12 repelling beads joined by 22 springs

Classical beads a to l move in three dimensions. Each of the springs ab, ai, al, bc, bf, bh, cd, cg, ck, de, dj, dl, ef, ei, fg, fj, gh, hi, hl, ij, jk, kl has the energy r²/2, and each of the 66 pairs of beads adds 1/r, r being their distance. Springs can cross. Enclose the lowest energy E₀.

Bounds are rounded outwards (lower ones down, upper ones up), the best c down, and energies in other dimensions up. Unless stated otherwise, gaps come from the printed bounds.

For any w > 0, 1/r ≥ m(w) − wr²/2 with m = (3/2)w^(1/3), and equality at w = 1/r³. Giving each pair a weight w leaves Σ m(w) plus a quadratic form in the positions, with the matrix Ω = L − L(w), where L is the springs' graph Laplacian and L(w) that of the weights. So Ω ⪰ 0 proves E₀ ≥ Σ m(w).

Equal weights. The degrees are 3, 4, 4, 4, 3, 4, 3, 4, 4, 4, 3, 4, and det(λ − L) = λ(λ − 2)³(λ − 4)³(λ − 6)(λ² − 10λ + 22)². Its lowest nonzero root, 2, must cover the eigenvalue 12w of L(w), so w = 0.1666 (rounded down) and E₀ ≥ 54.47.

Paths. There are 22, 40, 4 pairs at graph distances D = 1, 2, 3. Try w = c/D³. By Cauchy–Schwarz a pair's r² is at most D times the sum of r² along a shortest path, so it loads each spring there by c/D², shared equally among such paths. The loads, divided by c, are
bc bf cd dl fj hi hl ij: 1 + (13/3)/4 + (8/15)/9 = 2.1426
ab de gh jk: 1 + (10/3)/4 + (14/15)/9 = 1.937
ai al cg ck ef ei fg kl: 1 + (10/3)/4 + (11/30)/9 = 1.8741
bh dj: 1 + (8/3)/4 + (8/15)/9 = 1.7259
Loads up to 1 keep Ω ⪰ 0, so c ≈ 0.4667. The unrounded c gives m ≈ 1.16353, 0.58177, 0.38784 and E₀ ≥ 50.41. Testing Ω directly allows c = 0.6153, for 55.28.

Free weights. E is convex in the Gram matrix of the beads, so its minimum in 11 dimensions is easy to find, and its unrounded distances give the best w, here rounded down.
pairs | D | r | w | m | r in 3D
ab de gh jk | 1 | 1.377 | 0.382 | 1.0884 | 1.46
ai al cg ck ef ei fg kl | 1 | 1.293 | 0.462 | 1.1596 | 1.12–1.39
bc bf cd dl fj hi hl ij | 1 | 1.405 | 0.36 | 1.0671 | 1.31–1.59
bh dj | 1 | 1.133 | 0.687 | 1.3236 | 0.90
ac af ce el fk gi gl ik | 2 | 2.273 | 0.0851 | 0.6598 | 2.30–2.41
ad aj be bk dg eh gj hk | 2 | 2.110 | 0.106 | 0.7099 | 2.01–2.47
ae ak eg gk | 2 | 2.280 | 0.0843 | 0.6577 | 2.24–2.61
ah bg dk ej | 2 | 1.450 | 0.327 | 1.0334 | 1.29
bd bj dh hj | 2 | 1.944 | 0.136 | 0.7714 | 2.02–2.14
bi bl ch cj df di fh jl | 2 | 1.684 | 0.209 | 0.8902 | 1.33–1.94
cf cl fi il | 2 | 1.612 | 0.238 | 0.9296 | 1.59
ag ek | 3 | 2.562 | 0.0594 | 0.5853 | 2.58
ci fl | 3 | 2.280 | 0.0843 | 0.6577 | 1.97–2.49
Ω has the diagonal 0.757, 0.982, 1.208, 0.982, 0.757, 1.208, 0.757, 0.982, 1.208, 0.982, 0.757, 1.208, and exact elimination finds only the positive pivots 0.757, 0.477, 0.516, 0.575, 0.09, 0.09, 0.04, 0.02, 0.09, 0.01, 0.008. So E₀ ≥ 58.94. Weights of 14 digits (0.01 s) give 58.98, and with the best of 150 descents in 3D,
58.98 ≤ E₀ ≤ 59.89.

Relative to the upper bound, the gap is 9.0% with equal weights, 16% with paths, 7.7% with the best c and 1.5% with free weights. The relaxed optimum spans 5 dimensions (numerically), with Σx² = 5.46, 5.46, 5.05, 1.06, 1.06 along its principal axes. The trial has Σx² = 6.51, 6.33, 6.19. Of the gap, from unrounded values, 9.3% is the quadratic form Ω, and the tangents lose 90.7%, led by the rows of bi (28.6%), bh (14.4%) and ai (12.9%). The best energies found in 1D (86.36) and in 2D (63.81) obey the same bound.